Slowest relaxation of a stirred mixture of 2 species

N particles react by
2A ⇌ A + B, k = 2 forward, 6 back
2A ⇌ 2B, k = 3 forward, 27 back
A + B ⇌ 2B, k = 2 forward, 6 back
at rates k·nn′/N, or k·n(n − 1)/N for like reactants. Bound the master equation's least nonzero decay rate Δ, over all compositions, as N → ∞.

All bounds are rounded outwards (lower ones down, upper ones up). The percentage width comes from the printed bounds.

Write dp/dt = −Hp/N. Detailed balance holds at A:B = 3:1, so H is similar to a sum of positive terms hᵢⱼ, one for each pair of particles. Two particles: H = [[10,−6,−54], [−4,8,−12], [−6,−2,66]] on AA,AB,BB. So a pair term has norm at most 71.462.

Upper bounds. The fractions obey a′ = −8a² + 4ab + 60b², b′ = 8a² − 4ab − 60b². Near an equilibrium, linear observables are eigenfunctions up to an error of order 1/√N, so each nonzero eigenvalue x of the linearized dynamics is at least Δ. Its matrix is minus the Jacobian. For example, by composition A:B,
3:1 has [[11,−33], [−11,33]], x(x − 44) = 0, so Δ ≤ 44.

Lower bounds. H² sums products of pair terms that coincide (≥ 0), share one particle (T) or are disjoint (R ≥ 0). If T + tR ≥ κH for n particles and some fixed t, averaging over the n-subsets of N particles gives T + tR(n − 3)/(N − 3) ≥ κH(N − 2)/(n − 2). For large N the left side is at most H², so Δ ≥ κ/(n − 2). For n = 3, κ is the least generalized eigenvalue away from the zero mode. On the class of connected states on which H acts:
AAA,AAB,ABB,BBB: H = [[30,−12,−54,0], [−12,26,−24,−162], [−18,−8,82,−36], [0,−6,−4,198]], T = [[672,−240,−1728,3888], [−240,1312,−624,−23328], [−576,−208,3104,−6768], [144,−864,−752,26208]], κ³ − 189κ² + 8124κ − 92288 = 0, κ = 18.66
So Δ ≥ 18.6.
For n = 4, t = 1, κ is the least generalized eigenvalue away from the zero mode. On the class of connected states on which H acts:
AAAA,AAAB,AABB,ABBB,BBBB: H = [[60,−18,−54,0,0], [−24,54,−36,−162,0], [−36,−18,108,−54,−324], [0,−18,−12,222,−72], [0,0,−6,−6,396]], T + R = [[3288,−1080,−4392,5832,17496], [−1440,5232,−1920,−30672,23328], [−2928,−960,11248,−10944,−135216], [864,−3408,−2432,38832,−36576], [216,216,−2504,−3048,130968]], κ = 47.28
So Δ ≥ 23.6.

Lower bounds on Δ as n grows. Knabe's version uses only the n-particle gap ε and the pair term's norm, and the other columns are κ/(n − 2):
n | largest matrix | gap ε of H ≥ | Knabe (ε − 71.462)/(n − 2) | t = 0 | t = 1 | t = 100 | seconds
3 | 4 | 34.74 | none | 18.6 | 18.6 | 18.6 | 0.01
4 | 5 | 67.03 | none | 19.2 | 23.6 | 43.42 | 0.01
5 | 6 | 109.3 | 12.6 | 19.5 | 28.2 | 43.76 | 0.01
7 | 8 | 219.1 | 29.5276 | 20.1 | 34.7 | 43.89 | 0.01
10 | 11 | 369.4 | 37.2 | 20.5 | 38.6 | 43.941 | 0.02
15 | 16 | 592.8 | 40.1 | 21.0 | 40.8 | 43.966 | 0.02
25 | 26 | 1034 | 41.8 | 21.4 | 42.2 | 43.981 | 0.02

So 43.981 ≤ Δ ≤ 44, a width of 0.043% of the upper bound. A worst state (uncertified) at n = 25, t = 100 has mean composition 73:27%, against 75:25% for the best equilibrium above.